Barta bounds for the 2pπ level of FH⁹⁺ at R = 1

An electron in ℝ³ has H = −½Δ − 9/r_A − 1/r_B in atomic units, with A and B fixed 1 apart. With ξ = r_A+r_B and η = r_B−r_A, 2pπ is ρe^(iφ)f(ξ)g(η), in cylindrical ρ and φ, where f has no node and g has no node. We enclose its energy E without any integral.

Bounds are rounded outwards (lower ones down, upper ones up). Gaps come from the printed bounds.

The atomic ψ = ρe^(iφ)exp(−(9/2)r_A) has Hψ/ψ = −81/8 − 1/r_B, which has no floor. With both cusps, ρe^(iφ)exp(−(9/2)r_A − (1/2)r_B) has Hψ/ψ = −41/4 − (9/4)cos θ, where AB subtends θ at the electron, so −25/2 ≤ E ≤ −8.

For E = −2p², 2r_Ar_B(H−E) acts on fg as the sum of
X = −(ξ²−1)∂² − 4ξ∂ + p²(ξ²−1) − 10ξ and Y = −(1−η²)∂² + 4η∂ + p²(1−η²) − 8η.
X's lowest eigenvalue α and Y's lowest β grow with p and cancel at 2pπ, so α + β ≥ 0 at some p proves E ≥ −2p². By Barta's inequality they lie within the ranges of Xf/f and Yg/g for positive trial functions.

From below, take p = 2.37, t = (ξ−1)/(ξ+1) in [0,1), and f = (ξ+1)^(0.11) e^(−2.37ξ)h(t). Then Xf/f has the term (4.74×2.11 − 10)ξ ≥ 0.0014, and the rest is −0.7414 − 0.1221t − [t(1−t)²h″ + (2 − 11.26t − 0.22t²)h′]/h. Put h = exp(∫v dt) with v = 0.01. That makes the rest
−0.7614 − 0.0096t + 0.0024t² − 0.0001t³,
which runs from −0.7614 at t = 0 to −0.7687 at 1. Adding the ξ term's 0.0014, α ≥ −0.768.
Put g = exp(∫v dη) with v = 2.03 + 0.23η. Then Yg/g = 5.6169 − 8η − 5.6169η² − (1−η²)(4.3509 + 0.9338η + 0.0529η²) + 4η(2.03 + 0.23η)
= 1.266 − 0.8138η − 0.3989η² + 0.9338η³ + 0.0529η⁴,
whose turning and end values are 0.8000 at η = −1, 1.4699 at −0.42, 0.8331 at 0.68 and 1.0400 at 1. So β ≥ 0.800, α + β ≥ 0.032, and E ≥ −2(2.37)² ≥ −11.24. Here and below, coefficients are shown rounded, but each step and value uses the exact ones.

From above, take p = 2.345, and f = (ξ+1)^(0.13) e^(−2.345ξ)h(t). Then Xf/f has the term (4.69×2.13 − 10)ξ ≤ −0.0103, and the rest is −0.8697 − 0.1469t − [t(1−t)²h″ + (2 − 11.12t − 0.26t²)h′]/h. Put h = exp(∫v dt) with v = 0.01. That makes the rest
−0.8897 − 0.0358t + 0.0028t² − 0.0001t³,
which runs from −0.8897 at t = 0 to −0.9228 at 1. Adding the ξ term's −0.0103, α ≤ −0.900.
Put g = exp(∫v dη) with v = 2.15 + 0.06η. Then Yg/g = 5.4990 − 8η − 5.4990η² − (1−η²)(4.6825 + 0.258η + 0.0036η²) + 4η(2.15 + 0.06η)
= 0.8165 + 0.342η − 0.5801η² + 0.258η³ + 0.0036η⁴,
whose turning and end values are −0.3600 at η = −1, 0.8771 at 0.41 and 0.8400 at 1. So β ≤ 0.878, α + β ≤ −0.022, and E ≤ −2(2.345)² ≤ −10.998.

At p = 2.37, α's floor −0.768 becomes −0.87 without the coefficient 0.01. At p = 2.37, β's floor 0.800 becomes −7.08 without the coefficient 2.03 and −0.12 without the coefficient 0.23. Without (ξ+1)^(0.11), Xf/f would fall like −0.52ξ and give no bound.

Tuning p and the polynomials in the two exponents, of the listed degrees in t and η, gives these bounds on E. It starts from a fit to the finite-difference results below. The slack is how far the floors lie under α and β at the true p.
degrees | lower | upper | gap/(−E) | slack under α, β | time
0, 0 | −33.8 | −3.6 | 273% | 0.1, 9 | 6 ms
0, 1 | −12.6 | −10.9 | 15% | 0.1, 0.9 | 50 ms
1, 2 | −11.16 | −11.04 | 1.1% | 3×10⁻⁵, 0.09 | 0.1 s
1, 3 | −11.076 | −11.056 | 0.18% | 3×10⁻⁵, 0.02 | 0.1 s
2, 4 | −11.0610 | −11.0583 | 0.024% | <10⁻⁶, 0.002 | 0.1 s
3, 6 | −11.058978 | −11.058920 | 0.00052% | <10⁻⁶, 3×10⁻⁵ | 0.2 s
4, 8 | −11.0589440 | −11.0589422 | 1.6×10⁻⁵% | <10⁻⁶, <10⁻⁶ | 0.3 s

Finite differences, uncertified, give E ≈ −11.0589 and α = −β ≈ −0.8721. At degree 2, the best Yg/g touches its floor at −1.00 (weight 0.08) and 0.67 (weight 0.92), the weights being the Lagrange multipliers of the search for the highest floor. As a distribution these have ⟨η⟩ = 0.54 and ⟨η²⟩ = 0.49, against the true 0.61 and 0.44.